Temple–Kato bounds from the top down for a hindered plane rotor

(a) A plane rotor has H = −d²/dθ² + V with V = −cos θ + cos 2θ + (1/20) cos 3θ, on 2π-periodic functions and in units of its rotational constant. E₀ < E₁ < … are its levels among states even in θ. Starting from a crude lower bound on E₂, enclose E₁ and then E₀.
(b) As in (a), with V = −cos θ + cos 2θ + (1/10) cos 3θ.

Bounds are rounded outwards (lower ones down, upper ones up), and energy variances are rounded up. Gaps and percentages come from the rounded numbers as printed.

(a) With c = cos θ ∈ [−1, 1], V = c³/5 + 2c² − 23c/20 − 1.

Without V, level n is n². Since
  V + 6/5 = c³/5 + 2c² − 23c/20 + 1/5 = (529/320)(c − 8/23)² + c²(c/5 + 111/320) ≥ 0
min–max gives E₂ ≥ 4 − 6/5 = 14/5.

Write η for a state's mean energy and σ² for its variance. For χ = −2/3 + c + 2c²/3, (H − 2)χ = 2c⁵/15 + 23c⁴/15 + 11c³/10 − 109c²/60 − 37c/30 + 2/3. Averaging over the normalized measure, ⟨cⁿ⁺²⟩/⟨cⁿ⟩ = (n + 1)/(n + 2) and odd moments vanish, so ⟨c²⟩ = 1/2, ⟨c⁴⟩ = 3/8, ⟨c⁶⟩ = 5/16, ⟨c⁸⟩ = 35/128 and ⟨c¹⁰⟩ = 63/256. Then
  ‖χ‖² = ⟨4c⁴/9 + 4c³/3 + c²/9 − 4c/3 + 4/9⟩ = 1/6 + 1/18 + 4/9 = 2/3
  (χ, (H − 2)χ) = ⟨4c⁷/45 + 52c⁶/45 + 98c⁵/45 − 17c⁴/15 − 607c³/180 + 19c²/45 + 67c/45 − 4/9⟩ = 13/36 − 17/40 + 19/90 − 4/9 = −107/360
  ‖(H − 2)χ‖² = ⟨4c¹⁰/225 + 92c⁹/225 + 119c⁸/45 + 26c⁷/9 − 469c⁶/100 − 6841c⁵/900 + 9473c⁴/3600 + 5353c³/900 − 811c²/900 − 74c/45 + 4/9⟩ = 7/1600 + 833/1152 − 469/320 + 9473/9600 − 811/1800 + 4/9 = 97/400
so η₁ = 2 + (−107/360)/(2/3) = 373/240 and σ₁² = (97/400)/(2/3) − (107/240)² < 0.165. As (H − E₁)(H − 14/5) ≥ 0, E₁ ≥ 373/240 − 0.165/(14/5 − 373/240) > 1.421.

Now E₁ ≥ 7/5 serves in Temple's inequality for the lowest level. For ψ = 1 + c/3 − c²/3, Hψ = −c⁵/15 − 3c⁴/5 + 5c³/4 + 37c²/60 − 23c/20 − 1/3. With the same moments,
  ‖ψ‖² = ⟨c⁴/9 − 2c³/9 − 5c²/9 + 2c/3 + 1⟩ = 1/24 − 5/18 + 1 = 55/72
  (ψ, Hψ) = ⟨c⁷/45 + 8c⁶/45 − 41c⁵/60 − 7c⁴/18 + 331c³/180 + 31c²/90 − 227c/180 − 1/3⟩ = 1/18 − 7/48 + 31/180 − 1/3 = −181/720
  ‖Hψ‖² = ⟨c¹⁰/225 + 2c⁹/25 + 29c⁸/150 − 356c⁷/225 + 1171c⁶/1200 + 5339c⁵/1800 − 7541c⁴/3600 − 1351c³/600 + 3281c²/3600 + 23c/30 + 1/9⟩ = 7/6400 + 203/3840 + 1171/3840 − 7541/9600 + 3281/7200 + 1/9 = 323/2304
so η = (−181/720)/(55/72) = −181/550 and σ² = (323/2304)/(55/72) − (181/550)² < 0.0753. Thus E₀ ≥ −181/550 − 0.0753/(7/5 + 181/550) > −0.373.

Since E₀ ≤ −181/550, also (H + 181/550)(H − E₁) ≥ 0, and χ gives Kato's E₁ ≤ 373/240 + 0.165/(373/240 + 181/550) < 1.642.

So −0.373 ≤ E₀ ≤ −0.329, a gap of 5.4% of the zero-point energy (0.816). Numerically (uncertified) E₀ ≈ −0.3446. On the same scale the lower bound misses it by 3.5%, and the upper by 1.9%. The interval 1.421 ≤ E₁ ≤ 1.642, around the numerical 1.5706, is 12% of the numerical spacing. Note that η₁ ≈ 1.5542 lies below E₁, so it is no upper bound.

(b) With c = cos θ ∈ [−1, 1], V = 2c³/5 + 2c² − 13c/10 − 1.

Without V, level n is n². Since
  V + 6/5 = 2c³/5 + 2c² − 13c/10 + 1/5 = (c − 3/10)²(2c/5 + 111/50) + (1/50)(c − 1/10)² ≥ 0
min–max gives E₂ ≥ 4 − 6/5 = 14/5.

For χ = −2/3 + c + 2c²/3, (H − 2)χ = 4c⁵/15 + 26c⁴/15 + 13c³/15 − 59c²/30 − 17c/15 + 2/3. Averaging over the normalized measure, ⟨cⁿ⁺²⟩/⟨cⁿ⟩ = (n + 1)/(n + 2) and odd moments vanish, so ⟨c²⟩ = 1/2, ⟨c⁴⟩ = 3/8, ⟨c⁶⟩ = 5/16, ⟨c⁸⟩ = 35/128 and ⟨c¹⁰⟩ = 63/256. Then
  ‖χ‖² = ⟨4c⁴/9 + 4c³/3 + c²/9 − 4c/3 + 4/9⟩ = 1/6 + 1/18 + 4/9 = 2/3
  (χ, (H − 2)χ) = ⟨8c⁷/45 + 64c⁶/45 + 32c⁵/15 − 8c⁴/5 − 33c³/10 + 28c²/45 + 64c/45 − 4/9⟩ = 4/9 − 3/5 + 14/45 − 4/9 = −13/45
  ‖(H − 2)χ‖² = ⟨16c¹⁰/225 + 208c⁹/225 + 52c⁸/15 + 88c⁷/45 − 1501c⁶/225 − 1571c⁵/225 + 3793c⁴/900 + 421c³/75 − 301c²/225 − 68c/45 + 4/9⟩ = 7/400 + 91/96 − 1501/720 + 3793/2400 − 301/450 + 4/9 = 71/300
so η₁ = 2 + (−13/45)/(2/3) = 47/30 and σ₁² = (71/300)/(2/3) − (13/30)² = 301/1800. As (H − E₁)(H − 14/5) ≥ 0, E₁ ≥ 47/30 − (301/1800)/(14/5 − 47/30) = 1059/740 > 1.431.

Now E₁ ≥ 7/5 serves in Temple's inequality for the lowest level. For ψ = 1 + c/2 − c²/4, Hψ = −c⁵/10 − 3c⁴/10 + 69c³/40 + 3c²/5 − 13c/10 − 1/2. With the same moments,
  ‖ψ‖² = ⟨c⁴/16 − c³/4 − c²/4 + c + 1⟩ = 3/128 − 1/8 + 1 = 115/128
  (ψ, Hψ) = ⟨c⁷/40 + c⁶/40 − 109c⁵/160 + 33c⁴/80 + 47c³/20 + 3c²/40 − 31c/20 − 1/2⟩ = 1/128 + 99/640 + 3/80 − 1/2 = −3/10
  ‖Hψ‖² = ⟨c¹⁰/100 + 3c⁹/50 − 51c⁸/200 − 231c⁷/200 + 4601c⁶/1600 + 59c⁵/20 − 153c⁴/40 − 657c³/200 + 109c²/100 + 13c/10 + 1/4⟩ = 63/25600 − 357/5120 + 4601/5120 − 459/320 + 109/200 + 1/4 = 983/5120
so η = (−3/10)/(115/128) = −192/575 and σ² = (983/5120)/(115/128) − (192/575)² < 0.103. Thus E₀ ≥ −192/575 − 0.103/(7/5 + 192/575) > −0.394.

Since E₀ ≤ −192/575, also (H + 192/575)(H − E₁) ≥ 0, and χ gives Kato's E₁ ≤ 47/30 + (301/1800)/(47/30 + 192/575) < 1.655.

So −0.394 ≤ E₀ ≤ −0.333, a gap of 7.2% of the zero-point energy (0.851). Numerically (uncertified) E₀ ≈ −0.3485. On the same scale the lower bound misses it by 5.3%, and the upper by 1.8%. The interval 1.431 ≤ E₁ ≤ 1.655, around the numerical 1.5827, is 12% of the numerical spacing. Note that η₁ ≈ 1.5667 lies below E₁, so it is no upper bound.